Density-matrix conditions for catechol in the Hubbard model

The molecule is C₆H₆O₂, with the SMILES Oc1ccccc1O. Its eight heavy atoms, numbered in that order, have one π orbital each, and the eight bonds are 1–2–…–8 and 2–7. The Hamiltonian is H = −t Σ hᵢⱼ + Σ εᵢnᵢ + U Σ nᵢ↑nᵢ↓, where hᵢⱼ = Σσ (c†ᵢσ cⱼσ + h.c.) hops along a bond. Here t = 1 and U = 3, so energies are in units of t. The site energy εᵢ is −3.5 on oxygens 1 and 8, and 0 elsewhere.

We bound E₀, the lowest energy of this finite lattice model with 10 π electrons and any spin, by minimizing ⟨H⟩ under conditions that every two-electron density matrix obeys. The dual solutions are verified in interval arithmetic.

Bounds are rounded outwards (lower ones down, upper ones up). Gaps, gains and their percentages come from the printed numbers.

The Hückel levels are −3.884, −3.725, −1.854, −0.943, −0.801, 1.040, 1.102 and 2.066, so 10 free electrons close a shell below a gap of 1.841. The best determinant found, which breaks spin symmetry with |n↑ − n↓| up to 0.53, gives E₀ ≤ −12.190 and a Lanczos vector of spin 0 over 3136 determinants gives E₀ ≤ −12.965, a correlation energy of 0.775.

Averaged over spin rotations and the symmetry (1↔8, 2↔7, 3↔6, 4↔5), the one- and two-electron density matrices have 580 distinct entries, which fix ⟨H⟩ and are tied by ⟨Σnᵢ⟩ = 10 and ⟨c†c(Σnᵢ − 10)⟩ = 0. Condition D asks for ⟨A†A⟩ ≥ 0 for every combination A of products cc, which gives blocks of 36 singlet and 28 triplet pairs. Alone, it lets all 45 electron pairs take the ground state of two electrons with the one-body terms divided by 9. That energy is at least −0.8461 for a singlet and −0.8456 for a triplet, so E₀ ≥ 45×(−0.8461) = −38.0745. This puts 5.52 electrons in one orbital.

Q does the same for c†c†, and G for c†c less a constant, with 64 charge and 64 spin operators. T1 and T2 ask for ⟨A†A + AA†⟩ ≥ 0 with A made of ccc or of c†cc, in which three-electron terms cancel; T2 has 512 spin-½ and 224 spin-3/2 operators. Symmetry splits the blocks further.

conditions | largest block | seconds | E₀ ≥ | gap/correlation energy
DQ | 20 | 0.7 | −13.972 | 130%
DG | 32 | 1.7 | −13.164 | 26%
DQG | 32 | 1.9 | −13.096 | 17%
DQG + T1 | 84 | 5.9 | −13.001 | 4.6%
DQG + T2 terms within a bond | 32 | 1.8 | −13.096 | 17%
DQG + T2 terms on any two atoms | 88 | 3.2 | −13.045 | 10%
DQG + T1 + T2 | 256 | 52 | −12.978 | 1.7%

The optima found violate the missing conditions by these lowest eigenvalues, for A with a unit vector of coefficients over distinct products of spin orbitals.

optimum | Q (singlet, triplet) | G (charge, spin) | T1 (spin ½, 3/2) | T2 (spin ½, 3/2)
D | −4.0, −4.0 | −20, −22 | −4.0, −4.0 | −22, −22
DQ | imposed | −0.33, −0.33 | −0.12, −0.059 | −0.41, −0.33
DG | −0.052, −0.0098 | imposed | −0.052, −0.027 | −0.067, −0.042
DQG | imposed | imposed | −0.021, −0.022 | −0.039, −0.030
DQG + T1 | imposed | imposed | imposed | −0.0039, −0.0023

A most violated T2 operator at the DQG optimum has 2%, 36% and 62% of its weight on one, two and three atoms. Of the 0.118 that T1 and T2 gain together, T1 alone brings 81% and T2 within bonds 0%. Taking one block out of DQG lowers its unrounded bound by 0.192 for G's spin block, 0.120 for G's charge block, 0.048 for Q's singlets, 0.023 for D's singlets and 0.002 for Q's triplets, and by under 0.001 for D's triplets. Some of the uncertified optimal moments compare with the symmetry-averaged trial state's as follows.

moment | DQ | DQG | all five | trial state
⟨n₁⟩ | 1.931 | 1.933 | 1.930 | 1.931
⟨n₂⟩ | 1.016 | 1.012 | 1.012 | 1.012
⟨n₃⟩ | 1.028 | 1.032 | 1.034 | 1.034
⟨n₄⟩ | 1.024 | 1.024 | 1.023 | 1.023
⟨n₁↑n₁↓⟩ | 0.932 | 0.933 | 0.931 | 0.931
⟨n₂↑n₂↓⟩ | 0.103 | 0.152 | 0.163 | 0.165
⟨n₃↑n₃↓⟩ | 0.105 | 0.151 | 0.163 | 0.165
⟨n₄↑n₄↓⟩ | 0.103 | 0.147 | 0.157 | 0.158
⟨h₁₂⟩ | 0.501 | 0.506 | 0.514 | 0.513
⟨h₂₃⟩ | 1.147 | 1.140 | 1.155 | 1.159
⟨h₂₇⟩ | 1.086 | 1.094 | 1.102 | 1.104
⟨h₃₄⟩ | 1.176 | 1.158 | 1.168 | 1.171
⟨h₄₅⟩ | 1.172 | 1.162 | 1.172 | 1.174
⟨S₁·S₂⟩ | −0.033 | −0.020 | −0.023 | −0.023
⟨S₂·S₃⟩ | −0.455 | −0.276 | −0.266 | −0.265
⟨S₂·S₇⟩ | −0.416 | −0.255 | −0.238 | −0.237
⟨S₃·S₄⟩ | −0.473 | −0.291 | −0.279 | −0.278
natural occupation 4 | 1.882 | 1.850 | 1.858 | 1.863
natural occupation 5 | 1.882 | 1.847 | 1.854 | 1.859
natural occupation 6 | 0.118 | 0.156 | 0.149 | 0.143
natural occupation 7 | 0.118 | 0.151 | 0.142 | 0.137

As the electron number N varies, the first three rungs give these lower bounds.

N | best determinant | trial spin | E₀ ≤ | DQ | DG | DQG | last gap/correlation energy
8 | −13.672 | 0 | −14.250 | −15.255 | −14.719 | −14.445 | 34%
9 | −13.086 | 1/2 | −13.782 | −14.797 | −14.202 | −13.983 | 29%
10 | −12.190 | 0 | −12.965 | −13.972 | −13.164 | −13.096 | 17%
11 | −9.593 | 1/2 | −10.225 | −11.050 | −10.855 | −10.476 | 40%
12 | −6.820 | 1 | −7.213 | −7.629 | −7.936 | −7.354 | 36%